The Neumann gap of a polyomino of 17 squares

· · · A · ·
· B C D E ·
F G H I J K
L M N O P ·
· Q · · · ·

With ∂ψ/∂n = 0 on the boundary of these 17 unit squares, the continuum −∇² has λ₁ = 0. Bound λ₂. Does the Payne–Weinberger bound for convex regions survive?

Bounds are rounded outwards (lower ones down, upper ones up). Widths come from the printed bounds.

Let m be the mean of ψ on a square. Over adjacent pairs, Σ(m − m′)² ≤ ∫|∇ψ|², and the variance within the squares is at most ∫|∇ψ|²/π². Adding the variances between and within them gives 1/λ₂ ≤ 1/a + 1/π², where a is the gap of the squares' graph Laplacian.

Dropping BG, DI, EJ, LM, MN, NO and OP leaves a tree. Join every pair of squares by its path. By Cauchy–Schwarz, 17/a is at most the largest total length of the paths through one link.

link | smaller side | sizes | each side's summed distances to it | total length
CH | ABCDE | 5, 12 | 6, 23 | 5×12 + 12×6 + 5×23 = 247
GH | FGLMQ | 5, 12 | 6, 23 | 5×12 + 12×6 + 5×23 = 247
HI | IJKOP | 5, 12 | 6, 23 | 5×12 + 12×6 + 5×23 = 247
CD | ADE | 3, 14 | 2, 36 | 3×14 + 14×2 + 3×36 = 178
IJ | JKP | 3, 14 | 2, 36 | 3×14 + 14×2 + 3×36 = 178
FG | FL | 2, 15 | 1, 38 | 2×15 + 15×1 + 2×38 = 121
GM | MQ | 2, 15 | 1, 38 | 2×15 + 15×1 + 2×38 = 121
FL | L | 1, 16 | 0, 53 | 16 + 53 = 69
MQ | Q | 1, 16 | 0, 53 | 16 + 53 = 69
AD | A | 1, 16 | 0, 51 | 16 + 51 = 67
DE | E | 1, 16 | 0, 51 | 16 + 51 = 67
JK | K | 1, 16 | 0, 51 | 16 + 51 = 67
JP | P | 1, 16 | 0, 51 | 16 + 51 = 67
BC | B | 1, 16 | 0, 40 | 16 + 40 = 56
IO | O | 1, 16 | 0, 40 | 16 + 40 = 56
HN | N | 1, 16 | 0, 33 | 16 + 33 = 49

So a ≥ 17/247 and λ₂ ≥ 0.0683. The full Laplacian has the diagonal (1, 2, 3, 4, 2, 2, 4, 4, 4, 4, 1, 2, 4, 3, 3, 2, 1). With 0.292 taken off it, the pivots are 0.708, 1.71, 2.12, 1.82, 1.16, 1.71, 2.31, 2.23, 1.85, 1.26, −0.085, 1.67, 5.29, 4.01, 3.21, 1.29, 0.0039. Only K's is negative, so a > 0.292 and λ₂ ≥ 0.283. From above, try a bilinear ψ with these corner values:

  ·   ·   ·  14  13   ·   ·
  ·  −9  −5   8  14  17   ·
−21 −15  −6   4  14  19  23
−22 −19 −10   2  12  19  23
−23 −21 −15   1  12  16   ·
  · −21 −22   ·   ·   ·   ·

Summed from A to Q, ∫|∇ψ|² = (124 + 352 + 840 + 424 + 106 + 168 + 582 + 784 + 624 + 226 + 96 + 52 + 420 + 1246 + 664 + 204 + 160)/6 = 3536/3, ∫ψ² = (5452 + 2926 + 420 + 3808 + 9268 + 13422 + 5916 + 616 + 2616 + 9328 + 15924 + 16282 + 9714 + 1708 + 1972 + 7932 + 14110)/36 = 60707/18 and ∫ψ = −3/4. Without its mean, ψ gives λ₂ ≤ 0.350. On triangles of diameter h, Crouzeix–Raviart elements with Liu's correction, and conforming linear ones, give these lower and upper bounds:

h | edges | lower | upper | width/upper | time
1 | 113 | 0.305 | 0.350 | 13% | 8 ms
1/2 | 430 | 0.317 | 0.335 | 5.4% | 20 ms
1/4 | 1676 | 0.3228 | 0.3290 | 1.9% | 40 ms
1/8 | 6616 | 0.3246 | 0.3270 | 0.73% | 0.3 s (also bounding λ₃ to λ₆)

The farthest corners are 6 apart across and 2 in height. For a convex region, Payne and Weinberger would give λ₂ ≥ π²/40 ≥ 0.246. Here it happens to hold, since λ₂ ≥ 0.3246.